Borromean windows of ABCD and its parts, in Gaussian wells

Particles move in the three-dimensional continuum at zero total momentum, with H = Σkᵢpᵢ² + gΣxᵢⱼ v(rᵢⱼ), p = −i∇ and v(r) = −exp(−r²). Here k = ħ²/2m is 1/3 for A, 1 for B, 1/2 for C and 1 for D, and x is 1 for AB, 0.44 for AC, 0.7 for AD, 0.56 for BC, 0.75 for BD and 1.1 for CD. For ABC, ABD, ACD, BCD and ABCD, numbered as written, bound the critical g above which H has negative spectrum. Which can be bound while none of their parts is?

Bounds are rounded outwards (lower ones down, upper ones up), which can only narrow a proved window. The table's ratios come from the printed bounds, and are also rounded outwards.

Counting nodes at zero energy shows that p² + gv first binds at g₀ ∈ [2.684, 2.6841]. So a pair binds at g₀(kᵢ + kⱼ)/x, which is in [3.578, 3.579] for AB, [5.083, 5.084] for AC, [5.112, 5.113] for AD, [7.189, 7.190] for BC, [7.157, 7.158] for BD and [3.660, 3.661] for CD.
If the kinetic energy T is at least Σaᵢⱼpᵢⱼ², with each pᵢⱼ conjugate to rᵢⱼ, then H ≥ 0 for g ≤ g₀ min(a/x). The naive shares (kᵢ + kⱼ)/(number of bodies − 1) drop each pair's overall motion, and Hall and Post's (kᵢ + kⱼ)(mᵢ + mⱼ)/Σm do not. Better still, take a simplex with squared edges Dᵢⱼ, put (Dⱼₗ − Dᵢₗ)/2Dᵢⱼ of each spectator's pₗ into pᵢⱼ, match T whenever pᵢ = −pⱼ and the rest vanish, and tune D until a is nearly proportional to x. Shares and their equations are exact rationals, used unrounded, and decimals of a/x are rounded down. In the other direction, a trial state has negative energy above g = ⟨T⟩/⟨−Σxv⟩.

ABC. For AB, AC and BC, the naive a/x = (2/3, 0.9469, 1.339) gives 1.789, and Hall and Post's (8/9, 1.578, 1.339) gives 2.385. Edges D₁₂ = 39, D₁₃ = 46 and D₂₃ = 61 give p₁₂ = (p₁ − p₂)/2 + (5/26)p₃, p₁₃ = (p₁ − p₃)/2 + (11/46)p₂ and p₂₃ = (p₂ − p₃)/2 + (7/122)p₁. Matching needs
a₁₂ + 0.0681 a₁₃ + 0.1959 a₂₃ ≈ 1.333
0.0947 a₁₂ + a₁₃ + 0.3107 a₂₃ ≈ 0.8333
0.4793 a₁₂ + 0.5463 a₁₃ + a₂₃ ≈ 1.5
so T ≈ 1.169 p₁₂² + 0.5188 p₁₃² + 0.6560 p₂₃². Now a/x ≥ (1.169, 1.179, 1.171), and nothing binds up to 3.137. A Gaussian with ⟨r²⟩ ≈ (2.72, 2.99, 3.98) has ⟨T⟩ ≤ 1.731 and ⟨Σxv⟩ ≤ −0.3771, so its energy is negative from g = 4.591.

ABD. For AB, AD and BD, the naive a/x = (2/3, 20/21, 4/3) gives 1.789, and Hall and Post's (16/15, 32/21, 16/15) gives 2.862. Edges D₁₂ = 32, D₁₃ = 51 and D₂₃ = 63 give p₁₂ = (p₁ − p₂)/2 + (3/16)p₃, p₁₃ = (p₁ − p₃)/2 + (31/102)p₂ and p₂₃ = (p₂ − p₃)/2 + (19/126)p₁. Matching needs
a₁₂ + 0.0384 a₁₃ + 0.1219 a₂₃ ≈ 1.333
0.0977 a₁₂ + a₁₃ + 0.4235 a₂₃ ≈ 1.333
0.4727 a₁₂ + 0.6463 a₁₃ + a₂₃ ≈ 2
so T ≈ 1.192 p₁₂² + 0.8378 p₁₃² + 0.8951 p₂₃². Now a/x ≥ (1.191, 1.196, 1.193), and nothing binds up to 3.196. A Gaussian with ⟨r²⟩ ≈ (2.50, 3.31, 4.20) has ⟨T⟩ ≤ 2.130 and ⟨Σxv⟩ ≤ −0.4533, so its energy is negative from g = 4.699.

ACD. For AC, AD and CD, the naive a/x = (0.9469, 20/21, 15/22) gives 1.830, and Hall and Post's (1.578, 1.269, 15/22) gives 1.830. Edges D₁₂ = 33, D₁₃ = 40 and D₂₃ = 36 give p₁₂ = (p₁ − p₂)/2 − (2/33)p₃, p₁₃ = (p₁ − p₃)/2 + (3/80)p₂ and p₂₃ = (p₂ − p₃)/2 + (7/72)p₁. Matching needs
a₁₂ + 0.2139 a₁₃ + 0.1622 a₂₃ ≈ 0.8333
0.3143 a₁₂ + a₁₃ + 0.3567 a₂₃ ≈ 1.333
0.1931 a₁₂ + 0.2889 a₁₃ + a₂₃ ≈ 1.5
so T ≈ 0.4781 p₁₂² + 0.7592 p₁₃² + 1.188 p₂₃². Now a/x ≥ (1.086, 1.084, 1.080), and nothing binds up to 2.898. A Gaussian with ⟨r²⟩ ≈ (2.75, 3.27, 2.97) has ⟨T⟩ ≤ 1.815 and ⟨Σxv⟩ ≤ −0.4296, so its energy is negative from g = 4.225.

BCD. For BC, BD and CD, the naive a/x = (1.339, 4/3, 15/22) gives 1.830, and Hall and Post's (2.008, 4/3, 45/44) gives 2.745. Edges D₁₂ = 74, D₁₃ = 81 and D₂₃ = 32 give p₁₂ = (p₁ − p₂)/2 − (49/148)p₃, p₁₃ = (p₁ − p₃)/2 − (7/27)p₂ and p₂₃ = (p₂ − p₃)/2 + (7/64)p₁. Matching needs
a₁₂ + 0.5765 a₁₃ + 0.1526 a₂₃ ≈ 1.5
0.6907 a₁₂ + a₁₃ + 0.3713 a₂₃ ≈ 2
0.0285 a₁₂ + 0.0580 a₁₃ + a₂₃ ≈ 1.5
so T ≈ 0.7220 p₁₂² + 0.9729 p₁₃² + 1.423 p₂₃². Now a/x ≥ (1.289, 1.297, 1.293), and nothing binds up to 3.459. A Gaussian with ⟨r²⟩ ≈ (3.96, 4.42, 2.44) has ⟨T⟩ ≤ 2.234 and ⟨Σxv⟩ ≤ −0.4350, so its energy is negative from g = 5.136.

ABCD. For AB, AC, AD, BC, BD and CD, the naive a/x = (4/9, 0.6313, 0.6349, 25/28, 8/9, 5/11) gives 1.192, and Hall and Post's (16/21, 1.352, 1.088, 1.147, 16/21, 0.5844) gives 1.568. Edges D₁₂ = 123, D₁₃ = 101, D₁₄ = 125, D₂₃ = 151, D₂₄ = 174 and D₃₄ = 126 give p₁₂ = (p₁ − p₂)/2 + (25/123)p₃ + (49/246)p₄, p₁₃ = (p₁ − p₃)/2 + (14/101)p₂ + (1/202)p₄, p₁₄ = (p₁ − p₄)/2 + (51/250)p₂ + (1/10)p₃, p₂₃ = (p₂ − p₃)/2 − (11/151)p₁ − (24/151)p₄, p₂₄ = (p₂ − p₄)/2 + (1/174)p₁ − (25/348)p₃ and p₃₄ = (p₃ − p₄)/2 + (2/21)p₁ + (23/252)p₂. Matching needs
a₁₂ + 0.1306 a₁₃ + 0.0876 a₁₄ + 0.3282 a₂₃ + 0.2443 a₂₄ + (1.6×10⁻⁵) a₃₄ ≈ 1.333
0.0881 a₁₂ + a₁₃ + (4/25) a₁₄ + 0.1825 a₂₃ + 0.0060 a₂₄ + 0.1638 a₃₄ ≈ 0.8333
0.0905 a₁₂ + 0.2451 a₁₃ + a₁₄ + 0.0074 a₂₃ + 0.2558 a₂₄ + 0.3543 a₃₄ ≈ 1.333
0.4946 a₁₂ + 0.4078 a₁₃ + 0.0108 a₁₄ + a₂₃ + 0.3270 a₂₄ + 0.1671 a₃₄ ≈ 1.5
0.4889 a₁₂ + 0.0179 a₁₃ + 0.4956 a₁₄ + 0.4342 a₂₃ + a₂₄ + 0.3496 a₃₄ ≈ 2
(1.7×10⁻⁵) a₁₂ + 0.2550 a₁₃ + (9/25) a₁₄ + 0.1163 a₂₃ + 0.1833 a₂₄ + a₃₄ ≈ 1.5
so T ≈ 0.8962 p₁₂² + 0.3966 p₁₃² + 0.6262 p₁₄² + 0.5001 p₂₃² + 0.6811 p₂₄² + 0.9904 p₃₄². Now a/x ≥ (0.8961, 0.9013, 0.8946, 0.8930, 0.9080, 0.9003), and nothing binds up to 2.396. A Gaussian with ⟨r²⟩ ≈ (2.84, 2.42, 2.92, 3.48, 3.96, 2.95) has ⟨T⟩ ≤ 3.029 and ⟨Σxv⟩ ≤ −0.8617, so its energy is negative from g = 3.516.

Sums of correlated Gaussians (their number and time in brackets) give upper bounds. A cluster also has negative spectrum once any part of it does, which gives the better upper bound 3.579 for ABC (from AB), 3.579 for ABD (from AB) and 3.661 for BCD (from CD). The last column is the critical g relative to the g at which one of the cluster's pairs first binds, so it is at most 1.
cluster | critical g ≥ | ≤, small basis | ≤, large basis | ratio
ABC | 3.137 | 3.707 (8, 0.09 s) | 3.588 (32, 0.4 s) | [0.876, 1.000]
ABD | 3.196 | 3.774 (8, 0.08 s) | 3.587 (32, 0.7 s) | [0.892, 1.000]
ACD | 2.898 | 3.474 (8, 0.1 s) | 3.438 (32, 0.7 s) | [0.791, 0.940]
BCD | 3.459 | 3.672 (8, 0.2 s) | 3.663 (32, 1.0 s) | [0.944, 1.000]
ABCD | 2.396 | 3.061 (10, 0.2 s) | 3.018 (48, 2.4 s) | [0.669, 0.844]
For ABC no window below the pair's 3.578 is proved. For ABD no window below the pair's 3.578 is proved. ACD is bound with no bound part for 3.438 < g ≤ 3.660. For BCD no window below the pair's 3.660 is proved. ABCD has negative spectrum before any pair does, but ACD is only excluded up to 2.898, so which of them binds first is undecided.